Quantum energy of scalar vibrations on the ruby lattice with two types of bond at T = 1/4

The infinite ruby lattice has sites A to F in each cell (r₁,r₂). With a bare letter meaning cell 0, the bonds of type 1 are the translates of A–B, A–C, A–D(−1,0), A–E(0,−1), B–C, B–D, B–F(0,−1), C–E and C–F(−1,0); those of type 2 are the translates of D–E, D–F and E–F. Each site has one displacement u, with mass 4 on A, B, C and 1 on D, E, F and a pinning energy (1/2)u². Bonds have energy ½κ(u − u′)², with κ = 1 on type 1 and 2 on type 2. With ħ and Boltzmann's constant 1, bound W, the excess of the quantum over the classical mean energy per mode.

Bounds are rounded outwards (lower ones down, upper ones up), and the gaps between them come from the printed numbers.

W is the mean of g = T(y coth y − 1), y = 2√x, over the eigenvalues x = ω² of D, the matrix of force constants with each row divided by the mass of its site. As a sum of 2Tx/(x + ν²) over Matsubara frequencies ν, g(x) has derivatives of alternating sign. The absolute entries of D map the site weights (1, 1, 1, 4, 4, 4) to (15/4, 15/4, 15/4, 46, 46, 46), at most 23/2 times as much, so x ≤ 23/2, and pinning gives x ≥ 1/4.

Each of the three sites A, B and C has two springs of 1 to mass 4 and two springs of 1 to mass 1, so Dᵢᵢ = 5/4 and (D²)ᵢᵢ = (5/4)² + 2×1/16 + 2×1/4 = 35/16.
Each of the three sites D, E and F has two springs of 2 to mass 1 and two springs of 1 to mass 4, so Dᵢᵢ = 7 and (D²)ᵢᵢ = 7² + 2×4 + 2×1/4 = 115/2.

For k = 0, 1, …, the moments mₖ = ⟨xᵏ⟩ begin 1, 33/8, 955/32, 32625/128, 1162523/512, 41919033/2048. The means of (23/2 − x)xᵏ begin 59/8, 563/32, 11305/128, 338227/512, 11557025/2048, 411066523/8192. Those of (x − 1/4)xᵏ begin 31/8, 461/16, 15835/64, 564949/256, 20378255/1024, 737644981/4096, and with both factors 63/4, 5371/64, 163461/256, 5609399/1024.

A Gauss, Radau or Lobatto rule replaces the spectrum by a few weighted nodes with the same moments up to order K, fixing none, one or both ends of x's range as nodes. The others are the roots of a polynomial that is orthogonal under the weight which vanishes at those ends. The rule integrates a Hermite interpolant of g, whose remainder has one sign, so rules with a node at 1/4 give lower bounds and the others upper bounds.
K = 1: Lobatto gives (59/90) g(1/4) + (31/90) g(23/2) ≈ 0.051 + 0.498, so W ≥ 0.549.
   Gauss gives g(33/8), so W ≤ 0.767.
K = 2: Radau gives (821/1782) g(1/4) + (961/1782) g(461/62) ≈ 0.036 + 0.600, so W ≥ 0.636.
   Radau gives 0.8092 g(563/236) + (821/4302) g(23/2) ≈ 0.4252 + 0.2759, so W ≤ 0.702.
K = 3: Lobatto gives 0.3799 g(1/4) + 0.5025 g(5.328) + 0.1176 g(23/2) ≈ 0.030 + 0.454 + 0.170, so W ≥ 0.654.
   Gauss, from the roots of 3284x² − 33735x + 41150, gives 0.6359 g(1.415) + 0.3641 g(8.858) ≈ 0.226 + 0.451, so W ≤ 0.677.
K = 4: Radau, from the roots of 263372x² − 2913549x + 4847132, gives 0.1666 g(1/4) + 0.4921 g(2.040) + 0.3413 g(9.023) ≈ 0.0130 + 0.2307 + 0.4273, so W ≥ 0.6710.
   Radau, from the roots of 700052x² − 6795339x + 7827347, gives 0.617296 g(1.3357) + 0.351767 g(8.3713) + 0.0309372 g(23/2) ≈ 0.2095 + 0.4210 + 0.0447, so W ≤ 0.6752.
K = 5: Lobatto, from the roots of x² − 10.8473x + 17.2576, gives 0.1506 g(1/4) + 0.50153 g(1.9368) + 0.34156 g(8.9105) + 0.006307 g(23/2) ≈ 0.01179 + 0.22628 + 0.42440 + 0.00912, so W ≥ 0.6715.
   Gauss, from the roots of 3673336x³ − 47323974x² + 137030089x − 89194479, gives 0.42152 g(0.92544) + 0.24444 g(2.8952) + 0.33404 g(9.0624) ≈ 0.10621 + 0.14731 + 0.41929, so W ≤ 0.6729.

Gaps are relative to the last row's midpoint, W ≈ 0.673, and K = 9 is skipped.
K | W ≥ | W ≤ | gap/W
6 | 0.67259 | 0.67276 | 0.025%
7 | 0.672610 | 0.672647 | 0.0055%
8 | 0.672624 | 0.672639 | 0.0022%
10 | 0.67263545 | 0.67263579 | 5.1×10⁻⁵%
These rules and 20 exact moments took 0.1 s. The Wigner–Kirkwood series begins 11/8 − 191/72 + 725/84 − 1162523/37800 ≈ −23.40, with growing terms. At K = 8, knowing only x ≤ 23 gives W ≤ 0.672643, and having no ceiling W ≤ 0.672647, which multiply the gap by 1.3 and 1.5. A floor of 0 in place of 1/4 gives W ≥ 0.672618, which multiplies it by 1.4.

Taking diagonal elements on E alone, with moments 1, 7, 115/2, 4021/8, 143903/32, 5193705/128, …, bounds its kinetic energy per coordinate: 0.642471105 ≤ ⟨p²/2m⟩ ≤ 0.642471187, where classically it is 1/8.